³⁷Cl in the d5/2–s1/2–d3/2 shell model with a Gaussian force, spin 1/2

³⁷Cl is modelled as nine protons outside an inert ²⁸O core, in the finite basis of the orbits 0d5/2, 1s1/2 and 0d3/2 at ε = 0, 3.5 and 6 MeV. They interact only through the force v exp(−r₁₂²/b²), for oscillator orbitals of length b, with v = −30 MeV in spin singlets and 0 MeV in triplets. Bound E, the lowest of the 5 levels with spin I = 1/2.

Bounds are rounded outwards (lower ones down, upper ones up). Gaps come from the printed numbers.

Diagonal elements of the interaction V, in MeV:
d5/2–d5/2, J = 0, 2, 4: −2.48, −0.89, −0.47
d5/2–s1/2, J = 2, 3: −1.39, 0
d5/2–d3/2, J = 1…4: 0, −0.44, 0, −1.88
s1/2–s1/2, J = 0: −2.44
s1/2–d3/2, J = 1, 2: 0, −0.93
d3/2–d3/2, J = 0, 2: −1.65, −0.52
Between J = 0 pairs in d5/2, s1/2, d3/2, V ≈ [−2.48, −0.80, −2.03; −0.80, −2.44, −0.66; −2.03, −0.66, −1.65].

Average over all determinants of (d5/2)⁶ (s1/2)² (d3/2)¹. Pair counts times means of the unrounded V are 15·(−0.744) for d5/2–d5/2, 12·(−0.579) for d5/2–s1/2, 6·(−0.798) for d5/2–d3/2, 1·(−2.441) for s1/2–s1/2 and 2·(−0.579) for s1/2–d3/2. With Σε = 13, this centroid, taken without regard to spin, is −13.50.

H is the sum over 36 pairs of V + (ε₁ + ε₂)/8, whose lowest eigenvalues are at least −4.072 (J = 0), −2.570 (J = 2), −1.799 (J = 4) and −1.160 (J = 0). So E ≥ 36·(−4.072) ≥ −146.60. By Sasaki's bound one pair state holds at most (9 − 1)/2 = 4 pairs, so filling the multiplets gives E ≥ 4·(−4.072) + 20·(−2.570) + 12·(−1.799) ≥ −89.28.

Minimizing ⟨H⟩ over two-body density matrices that obey necessary conditions gives a lower bound. Coupled to good angular momentum, the matrix has 30 entries, with ⟨I²⟩ = 3/4. D, Q and G require ⟨O†O⟩ ≥ 0 for O = aa, a†a† and a†a, and T1 and T2 require ⟨O†O + OO†⟩ ≥ 0 for a†a†a† and a†a†a, in blocks labelled by the rank of O. Where a row's optimum clearly violates a block not yet imposed, one is named.
conditions | blocks, largest size | E ≥ | gap | violated eigenvalue | time
D | 5, 5 | −100.70 | 1913% | G(1): −5.5 | 20 ms
DQ | 10, 5 | −16.71 | 98% | G(1): −0.36 | 30 ms
DG | 11, 8 | −15.30 | 68% | Q(0): −0.16 | 50 ms
DQG | 16, 8 | −14.70 | 55% | T1(3/2): −0.067 | 50 ms
+T1 | 22, 10 | −14.36 | 48% | T2(5/2): −0.011 | 90 ms
+T2 | 29, 32 | −14.21 | 44% | – | 0.2 s
From above, diagonalization (37 states, 20 ms) gives −12.15. So −14.21 ≤ E ≤ −12.15 MeV, with the lower bound from the +T2 row, whose own certificate isn't printed. Gaps to that upper bound are shares of 4.63 MeV, the depth of V's lowest eigenvalue.

In the trial state, the DQG certificate's squares make up its gap of 2.55 MeV (G 80%, Q 15%, D 5%). Of its 6 G blocks, these matter most. Listed, from unrounded values, are the lowest eigenvalue at the DQ optimum, the MeV lost if the block is dropped, its squares' value in the trial state, and the main transitions in its leading square.
block | eigenvalue | loss | value | transitions
(1) | −0.36 | 0.86 | 1.35 | 66% d3/2→d5/2, 19% d5/2→d5/2, 9% s1/2→s1/2
(2) | −0.26 | 0.074 | 0.45 | 57% d3/2→d5/2, 22% s1/2→d5/2, 12% d3/2→s1/2
(3) | −0.34 | 0.019 | 0.23 | 62% d5/2→d5/2, 31% s1/2→d5/2, 7% d5/2→s1/2

The orbits' occupations (uncertified), and the number of pairs in the fullest J = 0 state:
optimum | d5/2 | s1/2 | d3/2 | pairs
DQ | 5.43 | 1.57 | 2.00 | 2.55
DQG | 5.86 | 1.85 | 1.29 | 1.20
+T1 | 5.73 | 1.84 | 1.43 | 1.27
+T2 | 5.69 | 1.83 | 1.48 | 1.31
diagonalization | 5.90 | 1.02 | 2.08 | 1.12

The lowest level of each of these spins, with the same H, has these two lower bounds and upper bound:
I | DQG | +T2 | E ≤
1/2 | −14.70 | −14.21 | −12.15
3/2 | −14.21 | −14.10 | −13.99
5/2 | −12.98 | −12.89 | −11.29
7/2 | −11.19 | −11.12 | −8.25
9/2 | −8.82 | −8.72 | −8.62
11/2 | −4.97 | −2.91 | −2.90
These figures can't order I = 1/2 against I = 3/2. Above the I = 3/2 level, I = 5/2 lies at 1.10 to 2.81, I = 9/2 lies at 5.27 to 5.48 and I = 7/2 lies at 2.87 to 5.85 MeV, and I = 11/2 lies above it too.